Combining N-representability conditions on a budget: 11 electrons in 8 orbitals of the isocyanato radical with its C–O bond stretched to 1.95 Å

The isocyanato radical (CNO, SMILES [N]=C=O), with its C–O bond stretched from 1.16 to 1.95 Å. It lies along z. Bond lengths in Å: N–C 1.20. We keep 11 electrons in 8 localized ROHF/cc-pVDZ orbitals of the doublet, and freeze the other 10. Filled in the mean field: 1 = s(O), 2 = σ(C–O), 3 = πx(N–C), 4 = px(O), 5 = py(O). Half filled: 6 = πy(N–C). Empty: 7 = πx*(N–C), 8 = σ*(C–O).

H = Σ h_pq E_pq + ½ Σ (pq|rs)(E_pq E_rs − δ_qr E_ps), where E_pq = a_p†a_q + b_p†b_q, and a and b annihilate up and down electrons. Our bounds are for this finite model, defined by these rounded integrals, with h_pq = h_qp, (pq|rs) = (qp|rs) = (rs|pq) and all others zero. Repulsion integrals under 5 were replaced by their mean field. All energies are in millihartree.
h11 = −5999, h22 = −4478, h33 = −3511, h44 = −5306, h55 = −5281, h66 = −3495, h77 = −3433, h88 = −5292, h12 = −193, h18 = 217, h28 = 437, h34 = −17, h37 = 318, h47 = −182, h56 = 156
(11|11) = 803, (11|22) = 365, (11|33) = 192, (11|44) = 761, (11|55) = 752, (11|66) = 193, (11|77) = 232, (11|88) = 735, (22|22) = 620, (22|33) = 369, (22|44) = 360, (22|55) = 362, (22|66) = 355, (22|77) = 461, (22|88) = 432, (33|33) = 552, (33|44) = 195, (33|55) = 196, (33|66) = 512, (33|77) = 516, (33|88) = 231, (44|44) = 779, (44|55) = 694, (44|66) = 194, (44|77) = 235, (44|88) = 682, (55|55) = 762, (55|66) = 198, (55|77) = 235, (55|88) = 676, (66|66) = 570, (66|77) = 479, (66|88) = 229, (77|77) = 544, (77|88) = 283, (88|88) = 745
(12|12) = 18, (14|14) = 154, (15|15) = 152, (18|18) = 140, (23|23) = 21, (24|24) = 7, (25|25) = 9, (26|26) = 16, (27|27) = 58, (28|28) = 91, (36|36) = 23, (37|37) = 146, (45|45) = 38, (47|47) = 8, (48|48) = 36, (56|56) = 8, (58|58) = 36, (67|67) = 14, (78|78) = 10
(11|12) = 7, (11|18) = 11, (11|28) = −143, (11|37) = −41, (11|47) = 56, (11|56) = −55, (22|12) = 13, (22|18) = −64, (22|28) = 87, (22|34) = 9, (22|37) = −115, (22|47) = −10, (22|56) = 9, (33|18) = −27, (33|28) = 68, (33|34) = −7, (33|37) = 61, (33|47) = −23, (33|56) = 25, (44|12) = 13, (44|18) = −12, (44|28) = −126, (44|37) = −41, (44|47) = 57, (44|56) = −49, (55|12) = 13, (55|18) = −12, (55|28) = −123, (55|37) = −41, (55|47) = 48, (55|56) = −55, (66|18) = −26, (66|28) = 63, (66|34) = −7, (66|37) = 67, (66|47) = −20, (66|56) = 28, (77|18) = −36, (77|28) = 89, (77|37) = −8, (77|47) = −22, (77|56) = 23, (88|12) = 16, (88|18) = −24, (88|28) = −117, (88|37) = −57, (88|47) = 42, (88|56) = −42
(12|18) = −46, (12|28) = −8, (14|17) = 17, (14|23) = 5, (14|24) = 8, (14|27) = −9, (14|48) = −9, (15|16) = −16, (15|25) = 8, (15|58) = −9, (17|27) = −5, (18|28) = −5, (18|37) = 10, (18|47) = 5, (23|24) = 6, (23|27) = −34, (23|38) = 8, (23|78) = −14, (24|27) = −9, (24|48) = −13, (25|26) = 6, (25|58) = −13, (26|68) = 6, (27|38) = −12, (27|78) = 23, (28|37) = −29, (28|47) = −21, (28|56) = 21, (34|37) = −10, (36|67) = 7, (38|78) = −5, (47|56) = −7

What is the best lower bound on the energy E of the lowest doublet that we can find, if the conditions that we add to P, Q and G may cost 5000 in all? The variational 2-RDM (two-electron reduced density matrix) lower bound, or bootstrap, is a semidefinite program. Its unknowns are the one- and two-body moments (expectation values), and it minimizes ⟨H⟩ under conditions that the true state meets. The moments that it finds, the minimizer, need not be those of any state. They can be taken real, and averaged over spin rotations and the changes of orbitals' signs that leave H unchanged. For an open shell, averaging over rotations makes the program smaller but the bound weaker. We start with the sum rules ⟨N⟩ = 11, ⟨E_pq N⟩ = 11⟨E_pq⟩ and ⟨S²⟩ = ¾, and with ⟨O†O⟩ ≥ 0 for every O that removes two electrons (the P condition), adds two (Q) or moves one (G).

For orbital 1, say, n1 = E11, m1 = 2 − n1, q1 = n1 − 1, S1 is its spin, and z1, s1 and d1 project on zero, single and double occupation. A configuration lists the number of electrons in each orbital. The upper bound comes from a truncated configuration-interaction (CI) trial state, here CISD (up to two electrons moved from 22212200), at −30167.979. Its main configurations, with their weights rounded down, are 22212200 46.1%, 21212201 32.1%, 21112211 7.2%, 22122200 5.9%, 22112210 5.7%, 20212202 0.73%. We build several such states with the help of full CI, which is affordable here, and pick one with a small error. Full CI also guides the search, by showing how much is left to gain. Numbers are computed in floating point unless they are called proved. Proved bounds are rounded outwards. Unproved energies and gains can be off by 1 in their last digit, as we round them so that they add up. Working uses the printed numbers, an expectation value given without working uses the unrounded moments, and a 0 may be a small number rounded.

P, Q and G give −30213.098, which leaves a gap of 45.119. We show a few of the moments, rounded, in units of 10⁻³. We mostly pick ones that differ a lot from the trial state's, or that a test below depends on.
moment | meaning | trial state | minimizer
d7 | πx*(N–C) doubly occupied | 6 | 47
q4 | excess electrons in px(O) | 61 | 523
s4 | px(O) singly occupied | 935 | 471
m3n7 | holes in πx(N–C) times electrons in πx*(N–C) | 154 | 245
m6n7 | holes in πy(N–C) times electrons in πx*(N–C) | 0 | 60
S7·S8 | spin correlation of πx*(N–C) and σ*(C–O) | −26 | −30
E73² | a pair from πx(N–C) to πx*(N–C) | −101 | −337
Against the trial state, the minimizer changes the terms of H that move no electrons by −133.63. Among the others, it saves most on moving a pair from πx(N–C) to πx*(N–C) (−34.56), then a pair from σ(C–O) to σ*(C–O) (−12.73).

Erdahl's T1 condition is ⟨O†O + OO†⟩ ≥ 0 for any sum O of products of three annihilators. The three-body terms cancel. T2 is like T1, but for products of a creator followed by two annihilators. The negative eigenvalues of the whole T1 matrix, over spin orbitals, add up to −643 in those units, with most weight on products of the orbitals 237 (19%), 367 (18%), 347 (10%) and 278 (10%). Those of T2 add up to −2218, led by 8†37 (6%), 7†78 (5%), 2†28 (5%) and 7†37 (5%).

To find the numbered tests, we scan thousands of simple inequalities at the minimizer, and pick a few that it breaks, favouring short ones with a large estimated gain.

(1) X = m3 + m6 − n7, or 4 less the electrons in πx(N–C), πy(N–C) and πx*(N–C), takes integer values, so X² ≥ X.
⟨X⟩ = ⟨m3 + m6 − n7⟩ = 308 + 257 − 153 = 412
⟨X²⟩ = ⟨m3 + m6 + n7 + 2 z3 + 2 z6 + 2 d7 + 2 m3m6 − 2 m3n7 − 2 m6n7⟩ = 308 + 257 + 153 + 2(39) + 2(2) + 2(47) + 2(3) − 2(245) − 2(60) = 290
⟨½X(X − 1)⟩ = ½(290) − ½(412) = −61, which is impossible. The trial state gives 1.8.

(2) An odd number of electrons in πy(N–C) and πx*(N–C) leaves a net spin. With Y = 2 m3 + m6 − n7 − 1 and T = S6 + S7, Y + 2Tz is odd, so its square is at least 1, and averaging over rotations gives 3Y² + 4T² ≥ 3.
⟨Y²⟩ = ⟨1 − m6 + 3 n7 + 8 z3 + 2 z6 + 2 d7 + 4 m3m6 − 4 m3n7 − 2 m6n7⟩ = 1000 − 257 + 3(153) + 8(39) + 2(2) + 2(47) + 4(3) − 4(245) − 2(60) = 524
⟨T²⟩ = ⟨¾ s6 + ¾ s7 + 2 S6·S7⟩ = ¾(252) + ¾(58) + 2(7) = 246.5
⟨3Y² + 4T² − 3⟩ = 3(524) + 4(246.5) − 3000 = −442, which is impossible. The trial state gives 23.5.

(3) W = 2 S3·S7 + S7·S8 vanishes unless πx*(N–C) has an unpaired electron. If only orbital 3 has one too, W ≥ −3/2, and if only 8 has, W ≥ −¾. If both have, W is ¾ in the quartet and −¾ ± ½√3 in the doublets. So, rounding down, W ≥ −(13/8) s7.
⟨(13/8) s7 + 2 S3·S7 + S7·S8⟩ = (13/8)(58) + 2(−43) + (−30) = −21.75, which is impossible. The trial state gives 15.6.

(4) An odd number of electrons in πy(N–C) and πx*(N–C) leaves a net spin. With Y = 2 m3 + m6 − n7 − 1 and T = S6 − S7, Y + 2Tz is odd, so 3Y² + 4T² ≥ 3.
⟨Y²⟩ = ⟨1 − m6 + 3 n7 + 8 z3 + 2 z6 + 2 d7 + 4 m3m6 − 4 m3n7 − 2 m6n7⟩ = 1000 − 257 + 3(153) + 8(39) + 2(2) + 2(47) + 4(3) − 4(245) − 2(60) = 524
⟨T²⟩ = ⟨¾ s6 + ¾ s7 − 2 S6·S7⟩ = ¾(252) + ¾(58) − 2(7) = 218.5
⟨3Y² + 4T² − 3⟩ = 3(524) + 4(218.5) − 3000 = −554, which is impossible. The trial state gives 23.5.

Braces limit O to some orbitals. Three sets in braces give the orbitals for each of O's three factors. Doublet or quartet limits O to that spin. We can ask that a few orbitals have a positive reduced density matrix, with only the electron numbers and spins that the other orbitals can complete. Its higher moments are new unknowns, shared with any other condition on those orbitals. Three-positivity is ⟨O†O⟩ ≥ 0 for every O with terms of degree one and three, with the three-body moments as new unknowns.
A condition's cost is its number of Lagrange multipliers: one for an equation or inequality, and r(r + 1)/2 for each spin block with r rows, which makes 6304 for P, Q and G. Its least eigenvalue is that of its matrix at the current minimizer, in the moments' units, with a row for each distinct product of operators. Its gain is the rise in the bound when we add it and solve again. A density matrix has a row for each allowed state. Higher moments are chosen to make the least eigenvalue as large as possible, even where kept conditions share them.
These are the candidates, each tried on its own. Some come from the tests. The others are of types drawn at random, with any orbitals picked from many choices for a large estimated gain, at this minimizer or at the one with another candidate added.
condition | cost | least eigenvalue | gain
(a) density matrix of {3,6,7} | 104 | −1.5 | 8.825
(b) (4) for every choice of orbitals | 168 | – | 1.853
(c) density matrix of {2,3,7,8} | 847 | −0.83 | 8.550
(d) three-positivity on {3,4,7} | 1094 | −6.7 | 1.317
(e) quartet T2 on {2,3,4,7,8} | 1275 | −38 | 6.489
(f) doublet T1 on {2,3,8}{2,3,6,7}{2,3,4,7,8} | 1540 | −33 | 6.326
(g) T2 on {2,3,7,8} | 2380 | −29 | 4.151
(h) T1 on {1,2,3,4,6,7} | 2695 | −22 | 5.703

Do the gains add? We try some pairs.
conditions | cost | sum of their gains | gain together
(a) and (c) | 951 | 17.375 | 16.667
(a) and (f) | 1644 | 15.151 | 12.779
(a) and (g) | 2484 | 12.976 | 12.434
(a) and (h) | 2799 | 14.528 | 11.006
(b) and (c) | 1015 | 10.403 | 9.635
(b) and (e) | 1443 | 8.342 | 7.958
(b) and (f) | 1708 | 8.179 | 6.534
(c) and (g) | 3227 | 12.701 | 8.550
(d) and (e) | 2369 | 7.806 | 6.857
(d) and (f) | 2634 | 7.643 | 6.445
(d) and (h) | 3789 | 7.020 | 5.970
(f) and (h) | 4235 | 12.029 | 8.484
Of these pairs, (c) and (g) overlap most, by 4.151. No pair gains much more than its parts.

These are all the combinations that fit the budget and leave no room for another candidate.
conditions | cost | sum of their gains | gain together
(a), (b), (c), (d) and (e) | 3488 | 27.034 | 19.007
(a), (b), (c), (d) and (f) | 3753 | 26.871 | 17.990
(a), (b), (c), (d) and (g) | 4593 | 24.696 | 17.784
(a), (b), (c), (d) and (h) | 4908 | 26.248 | 17.872
(a), (b), (c), (e) and (f) | 3934 | 32.043 | 19.026
(a), (b), (c), (e) and (g) | 4774 | 29.868 | 18.907
(a), (b), (d), (e) and (f) | 4181 | 24.810 | 16.270
(a), (b), (e) and (h) | 4242 | 22.870 | 15.401
(a), (b), (f) and (g) | 4192 | 21.155 | 14.157
(a), (b), (f) and (h) | 4507 | 22.707 | 13.161
(a), (c), (d), (e) and (f) | 4860 | 31.507 | 19.091
(a), (c), (e) and (h) | 4921 | 29.567 | 19.026
(a), (c), (f) and (g) | 4871 | 27.852 | 17.425
(a), (d), (e) and (g) | 4853 | 20.782 | 15.467
(b), (c), (d), (e) and (f) | 4924 | 24.535 | 12.131
(b), (c), (e) and (h) | 4985 | 22.595 | 13.942
(b), (c), (f) and (g) | 4935 | 20.880 | 10.418
(b), (d), (e) and (g) | 4917 | 13.810 | 8.199
We keep (a), (c), (d), (e) and (f). Adding up the separate gains would have chosen (a), (b), (c), (e) and (f), and lost 0.065.

The gap is now 26.028. What is still wrong with the minimizer?
moment | meaning | trial state | minimizer
m2 | holes in σ(C–O) | 413 | 339
q4 | excess electrons in px(O) | 61 | 669
s4 | px(O) singly occupied | 935 | 322
S2·S5 | spin correlation of σ(C–O) and py(O) | 0 | −73
E73² | a pair from πx(N–C) to πx*(N–C) | −101 | −267
Against the trial state, the minimizer changes the terms of H that move no electrons by −61.41. Among the others, it saves most on moving a pair from πx(N–C) to πx*(N–C) (−24.26), then an electron from py(O) to πy(N–C) (−10.07), then two electrons from σ(C–O) and py(O) to πy(N–C) and σ*(C–O) (−9.83).

The negative eigenvalues of T1 add up to −75, led by 237 (31%), 367 (16%), 378 (11%) and 288 (10%). Those of T2 add up to −580, led by 2†28 (11%), 2†24 (3%), 7†37 (3%) and 4†28 (3%).

(5) While σ(C–O) holds one electron, the other orbitals have spin 0 or 1, to make ½ in all. Then S2·S = ½(S² + S2² − (S − S2)²) is ¾ or −¼. So S2·S ≥ −¼ s2.
⟨S2·S⟩ = ⟨¾ s2 + S1·S2 + S2·S3 + S2·S4 + S2·S5 + S2·S6 + S2·S7 + S2·S8⟩ = ¾(302) + (−1) + (−26) + (−45) + (−73) + 5 + 14 + (−199) = −98.5
⟨¼ s2 + S2·S⟩ = ¼(302) + (−98.5) = −23, which is impossible. The trial state gives 35.

T2′ extends T2 by letting each of its two squares add its own single annihilators, on any of the same orbitals, to O.
Leaving out each addition in turn would lose 7.143, 2.821, 0.065, 1.101 and 0.084. For comparison, P, Q and G would leave 34.451 with all of T1 at a cost of 15792, or 18.915 with all of T2′ at a cost of 164856.

For the member of the multiplet with Sz = S, which S₊ annihilates, instead of the average over rotations, P, Q and G alone would cost 18200 and leave an energy gap of 36.396.

For the conditions that we kept, the Lagrange multipliers write H as a constant plus terms with nonnegative expectation values (a sum-of-squares certificate, too long to print). Rounding them and the trial state, checking in exact arithmetic and rounding the result outwards proves −30194.008 ≤ E ≤ −30167.979.
Evaluating the certificate in the trial state shows where the remaining gap is, rounded so as to add up: 1.781 in P, 5.180 in Q, 11.345 in G, 0.666 in the density matrix of {3,6,7}, 4.640 in the density matrix of {2,3,7,8}, 0.071 in three-positivity on {3,4,7}, 1.622 in quartet T2 on {2,3,4,7,8} and 0.723 in doublet T1 on {2,3,8}{2,3,6,7}{2,3,4,7,8}. Full CI gives −30176.975, so 8.996 of the gap is the trial state's own error.